Binary alloy on the bcc lattice, with V₁, V₃ and W

The infinite bcc lattice consists of the integer points (x, y, z) with all three coordinates even or all odd, with metric R² = x² + y² + z². Each site has an occupation n = 0 or 1, and H = Σ V nᵢnⱼ + Σ W nᵢnⱼnₖ, counting each pair once, with couplings labelled by symmetry class. A solute atom has n = 1, and a host atom n = 0. W acts on every image of the triangle (0,0,0), (2,0,0), (1,1,1) (12 per site).

class | R² | example | pairs per site
1 | 3 | (0,0,0) to (1,1,1) | 4
3 | 8 | (0,0,0) to (2,2,0) | 6

Bound the least energy per site E₀ at each concentration θ from 0 to 1, for (V₁, V₃, W) = (4, 1, −1), (8, 6, −3), (3, 1, −1) and (12, 10, −3).

With spatial averages θ = ⟨n⟩, P = ⟨nᵢnⱼ⟩ and T = ⟨nᵢnⱼnₖ⟩, the energy per site is E = 4V₁P₁ + 6V₃P₃ + 12WT. An inequality that holds in every state of a small cluster can be averaged over all the cluster's symmetry images. That makes it a linear constraint on these moments in any configuration, periodic or not. Below, a, b, c, … are the values on a cluster's sites, in order, and brackets give the classes of their pairs. Coexisting domains of two structures attain the chord between their points (θ, E). Kanamori's method proves a chord to be E₀ by writing E minus the chord as a sum of nonnegative terms.

For (4, 1, −1), E = 16P₁ + 6P₃ − 12T. A search of periodic cells suggests these structures, with moments (θ, P₁, P₃, T):
I: the pure host; (0, 0, 0, 0); E = 0
II: solute atoms only where 2x + z ≡ 0 mod 5 (5-site cell, space group I4/m); (1/5, 0, 0, 0); E = 0
III: solute atoms only where z ≡ 0 mod 3 (3-site cell, C11b order); (1/3, 0, 1/9, 0); E = 2/3
IV: host atoms only at (0,0,0), (0,2,0), (0,0,2), (0,2,2), with periods (2,0,0), (1,3,3), (1,3,−3) (9-site cell, space group I4/mmm); (5/9, 2/9, 8/27, 4/27); E = 32/9
V: the pure solute; (1, 1, 1, 1); E = 10

On the triangle a (0,0,0), b (2,0,0), c (1,1,1) [ac, bc in class 1; abc in T], ⟨ac(1−b) + bc(1−a)⟩ = 2P₁ − 2T, so L₁ = P₁ − T ≥ 0.
Chord I–II is exact, as E = 12L₁ + 4P₁ + 6P₃ ≥ 0.
On the centred tetrahedron a (0,0,0), b (2,2,0), c (1,1,1), d (2,0,2), e (0,2,2) [ac, bc, cd, ce in class 1; ab, ad, ae, bd, be, de in 3], the integer N = a+b+c+d+e has ⟨N⟩ = 5θ and ⟨N²⟩ = 5θ + 8P₁ + 12P₃, so (N−1)(N−2) ≥ 0 gives L₂ = 1 − 5θ + 4P₁ + 6P₃ ≥ 0.
Chord II–III is exact, as E − (5θ − 1) = 12L₁ + L₂ ≥ 0.
On a (0,0,0), b (2,0,0), c (0,2,0), d (−1,1,1), e (1,1,1), f (0,0,2), add these lines, whose means follow the arrows:
  2a − b − 3d − 4(c + e + f) → −14θ
  4(ce + ef) + 3(cd + df) + 2ae + be → 17P₁
  4cf + bc + bf → 6P₃
  3de − (ab + ac + af) → 0, in a further class 2, with R² = 4
  −3(ace + aef + cde + def) → −12T
Over 2⁶ states the least sum is −4, so L₃ = 4 − 14θ + 17P₁ + 6P₃ − 12T ≥ 0.
On a (0,0,0), b (2,0,0), c (0,2,0), d (2,2,0), e (1,1,1), f (0,0,2), g (2,0,2), k (0,2,2), add:
  −4(a + d + g + k) − 6e → −22θ
  4(ae + be + ce + de + ef + eg + ek) → 28P₁
  2(ad + ag + ak + dg + dk + gk) → 12P₃
  −2(abe + ace + aef) − 3(bde + beg + cde + cek + efg + efk) → −24T
Over 2⁸ states the least sum is −6, so L₄ = 3 − 11θ + 14P₁ + 6P₃ − 12T ≥ 0.
Chord III–IV is exact, as E − (13θ − 11/3) = (2/3)L₃ + (1/3)L₄ ≥ 0.
On the tetrahedron a (0,0,0), b (2,0,0), c (0,2,0), d (1,1,1) [ad, bd, cd in 1; bc in 3; abd, acd in T], L₅ = ⟨a(1−b)(1−c) + bcd(1−a) + (1−a)(1−b)(1−c)(1−d)⟩ = 1 − 3θ + 3P₁ + P₃ − 2T ≥ 0.
Chord IV–V is exact, as E − ((29/2)θ − 9/2) = (1/2)L₄ + 3L₅ ≥ 0.

The formation energies E − 10θ are −2 (II), −8/3 (III) and −2 (IV). A linear program at fixed θ also bounds E₀, starting from the range that the one-site moment leaves each term alone (Fréchet's inequalities). The table gives its bound at the θ of II, III and IV as larger clusters are admitted, and the worst gap there, relative to the 4/3 by which III beats a random arrangement with the same θ, which has E = 2.

θ | 1/5 | 1/3 | 5/9 | gap
each term alone (Fréchet) | −12/5 | −4 | −38/9 | 583%
plus L on ≤ 3 sites | 0 | 0 | 10/9 | 183%
plus L on ≤ 4 sites | 0 | 0 | 26/9 | 50%
plus L on ≤ 5 sites | 0 | 2/3 | 26/9 | 50%
plus L on ≤ 6 sites | 0 | 2/3 | 29/9 | 25%
plus L on ≤ 8 sites | 0 | 2/3 | 32/9 | 0

For (8, 6, −3), E = 32P₁ + 36P₃ − 36T. The candidates are:
I: θ = 0, E = 0
II: θ = 1/5, E = 0
VI: solute atoms only where 5x − z ≡ 0, 2, 6, 20 mod 24 (12-site cell, space group Ibam); (1/3, 1/6, 1/18, 1/9); E = 10/3
VII: solute atoms only where z ≡ 0, 1 mod 4 (4-site cell, B11 order); (1/2, 1/4, 1/6, 1/6); E = 8
V: θ = 1, E = 32

On a (0,0,0), b (2,0,0), c (0,2,0), d (1,1,1), e (0,0,2), add:
  ad → P₁
  bc + be + ce → 3P₃
  −(abd + acd + ade) → −3T
Over 2⁵ states the least sum is 0, so L₆ = P₁ + 3P₃ − 3T ≥ 0.
Chord I–II is exact, as E = 30L₁ + 2L₆ + 30P₃ ≥ 0.
On a (0,0,0), b (2,0,0), c (0,2,0), d (2,2,0), e (1,1,1), f (0,0,2), g (2,0,2), k (0,2,2), l (2,2,2), add:
  −2(a + b + c + d + f + g + k + l) − 4e → −20θ
  3(ae + be + ce + de + ef + eg + ek + el) → 24P₁
  2(ad + ag + ak + bc + bf + bl + cf + cl + dg + dk + fl + gk) → 24P₃
  −2(abe + ace + aef + bde + beg + cde + cek + del + efg + efk + egl + ekl) → −24T
Over 2⁹ states the least sum is −4, so L₇ = 1 − 5θ + 6P₁ + 6P₃ − 6T ≥ 0.
Chord II–VI is exact, as E − (25θ − 5) = 2L₆ + 5L₇ ≥ 0.
On a (0,0,0), b (2,0,0), c (0,2,0), d (2,2,0), e (1,1,1), f (0,0,2), g (2,2,2), add:
  −(b + c + f + g) → −4θ
  ae + be + ce + de → 4P₁
  bc + bf + bg + cf + cg + fg → 6P₃
  −(abe + ace + aef + bde + cde + deg) → −6T
Over 2⁷ states the least sum is −1, so L₈ = 1 − 4θ + 4P₁ + 6P₃ − 6T ≥ 0.
Chord VI–VII is exact, as E − (28θ − 6) = 4L₇ + 2L₈ ≥ 0.
On the sites of L₄, add:
  −(b + c + e + f) − 2(a + d + g + k) → −12θ
  2ae + be + ce + de + ef + eg + ek → 8P₁
  ad + ag + ak + bc + bf + cf + dg + dk + gk → 9P₃
  −(abe + ace + aef + bde + beg + cde + cek + efg + efk) → −9T
Over 2⁸ states the least sum is −4, so L₉ = 4 − 12θ + 8P₁ + 9P₃ − 9T ≥ 0.
Chord VII–V is exact, as E − (48θ − 16) = 4L₉ ≥ 0.
The formation energies E − 32θ are −32/5 (II), −22/3 (VI) and −8 (VII).

For (3, 1, −1), E = 12P₁ + 6P₃ − 12T. The candidates are:
I: θ = 0, E = 0
II: θ = 1/5, E = 0
III: θ = 1/3, E = 2/3
V: θ = 1, E = 6

Chord I–II is exact, as E = 12L₁ + 6P₃ ≥ 0.
Chord II–III is exact, as E − (5θ − 1) = 6L₁ + L₇ ≥ 0.
On the sites of L₆, add:
  −(b + c + d + e) → −4θ
  3ad + bd + cd + de → 6P₁
  bc + be + ce → 3P₃
  −2(abd + acd + ade) → −6T
Over 2⁵ states the least sum is −1, so L₁₀ = 1 − 4θ + 6P₁ + 3P₃ − 6T ≥ 0.
Chord III–V is exact, as E − (8θ − 2) = 2L₁₀ ≥ 0.
The formation energies E − 6θ are −6/5 (II) and −4/3 (III).

For (12, 10, −3), E = 48P₁ + 60P₃ − 36T. The candidates are:
I: θ = 0, E = 0
II: θ = 1/5, E = 0
VIII: solute atoms only at (0,0,0), (1,3,1), with periods (2,0,0), (0,4,0), (0,0,4) (8-site cell, space group Cmcm); (1/4, 1/16, 0, 1/48); E = 9/4
IX: solute atoms only where 2x + z ≡ 0, 2 mod 5 (5-site cell, space group C2/m); (2/5, 1/10, 1/10, 1/30); E = 48/5
VII: θ = 1/2, E = 16
X: host atoms only at (1,1,−1), (0,0,0), (0,0,2), (1,1,3), (3,1,3), (0,0,6), with periods (0,2,0), (4,0,0), (1,1,7) (14-site cell, space group C2/m); (4/7, 2/7, 11/42, 4/21); E = 158/7
XI: host atoms only where 3x − z ≡ 0, 2 mod 12 (6-site cell, space group C2/m); (2/3, 5/12, 7/18, 11/36); E = 97/3
XII: host atoms only at (0,0,0), (1,3,1), with periods (2,0,0), (0,4,0), (0,0,4) (8-site cell, space group Cmcm); (3/4, 9/16, 1/2, 7/16); E = 165/4
V: θ = 1, E = 72

Chord I–II is exact, as E = 36L₁ + 12P₁ + 60P₃ ≥ 0.
Chord II–VIII is exact, as E − (45θ − 9) = 4L₂ + 2L₆ + 5L₇ ≥ 0.
On the regular tetrahedron a (0,0,0), b (2,2,0), c (2,0,2), d (0,2,2) [all pairs in class 3], N = a+b+c+d has ⟨N⟩ = 4θ and ⟨N²⟩ = 4θ + 12P₃, so (N−1)(N−2) ≥ 0 gives L₁₁ = 1 − 4θ + 6P₃ ≥ 0.
Chord VIII–IX is exact, as E − (49θ − 10) = 3L₂ + 6L₇ + L₁₁ ≥ 0.
On the sites of L₂, N = a+b+c+d+e has ⟨N⟩ = 5θ and ⟨N²⟩ = 5θ + 8P₁ + 12P₃, so (N−2)(N−3) ≥ 0 gives L₁₂ = 3 − 10θ + 4P₁ + 6P₃ ≥ 0.
Chord IX–VII is exact, as E − (64θ − 16) = 6L₇ + L₁₁ + 3L₁₂ ≥ 0.
On the sites of L₁₁, N = a+b+c+d has ⟨N⟩ = 4θ and ⟨N²⟩ = 4θ + 12P₃, so (N−2)(N−3) ≥ 0 gives L₁₃ = 3 − 8θ + 6P₃ ≥ 0.
Chord VII–X is exact, as E − (92θ − 30) = 3L₄ + (3/2)L₁₂ + (11/2)L₁₃ ≥ 0.
On the sites of L₇, add:
  −4(a + b + c + d + e + f + g + k + l) → −36θ
  3(ae + be + ce + de + ef + eg + ek + el) → 24P₁
  2(ad + ag + ak + bc + bf + bl + cf + cl + dg + dk + fl + gk) → 24P₃
  −2(abe + ace + aef + bde + beg + cde + cek + del + efg + efk + egl + ekl) → −24T
Over 2⁹ states the least sum is −12, so L₁₄ = 1 − 3θ + 2P₁ + 2P₃ − 2T ≥ 0.
On a (−1,−1,−1), b (1,−1,−1), c (−1,1,−1), d (1,1,−1), e (0,0,0), f (2,0,0), g (0,2,0), k (2,2,0), l (−1,−1,1), m (1,−1,1), o (−1,1,1), p (1,1,1), r (0,0,2), s (2,0,2), t (0,2,2), u (2,2,2), add:
  −(a + u) − 2(b + c + k + l + s + t) − 5(e + p) − 7(d + f + g + m + o + r) → −66θ
  12ep + 2(ae + be + ce + df + dg + el + fm + go + kp + mr + or + ps + pt + pu) + de + em + eo + fp + gp + pr → 46P₁
  3(dm + do + fg + fr + gr + mo) + ad + am + ao + bc + bl + bp + cl + cp + ek + es + et + fu + gu + ks + kt + lp + ru + st → 36P₃
  2(dr + fo + gm) − (af + ag + ar + du + mu + ou) → 0, in a further class 4, with R² = 11
  −(abe + ace + ael + bde + bem + cde + ceo + elm + elo + fkp + fps + gkp + gpt + kpu + prs + prt + psu + ptu) − 3(dep + efp + egp + emp + eop + epr) → −36T
Over 2¹⁶ states the least sum is −22, so L₁₅ = 11 − 33θ + 23P₁ + 18P₃ − 18T ≥ 0.
On a cluster of 18 sites, optimized weights (not listed), checked on all 2¹⁸ states, give L₁₆ = 48 − 137θ + 92P₁ + 60P₃ − 60T ≥ 0.
Chord X–XI is not proved: E − ((205/2)θ − 1551/43) = 4L₁₃ + (135/43)L₁₄ + (36/43)L₁₅ + (21/86)L₁₆ ≥ 0 falls 3/43 short, at moments (26/43, 14/43, 79/258, 29/129) for which no structure was found.
On the sites of L₆, add:
  −2(b + c + d + e) → −8θ
  2ad + bd + cd + de → 5P₁
  bc + be + ce → 3P₃
  −(abd + acd + ade) → −3T
Over 2⁵ states the least sum is −3, so L₁₇ = 3 − 8θ + 5P₁ + 3P₃ − 3T ≥ 0.
Chord XI–XII is exact, as E − (107θ − 39) = 4L₁₃ + 9L₁₄ + 6L₁₇ ≥ 0.
On (0,0,0), (2,2,0) [in class 3], L₁₈ = ⟨(1−a)(1−b)⟩ = 1 − 2θ + P₃ ≥ 0.
Chord XII–V is exact, as E − (123θ − 51) = 9L₁₄ + 6L₁₇ + 24L₁₈ ≥ 0.
The formation energies E − 72θ are −72/5 (II), −63/4 (VIII), −96/5 (IX), −20 (VII), −130/7 (X), −47/3 (XI) and −51/4 (XII). At θ = 1/2 the linear program's bound, with Fréchet's inequalities always kept, drops from 16 to 31/2 without L₁₂. No other single L matters there.

The searches whose results were kept took 3 s.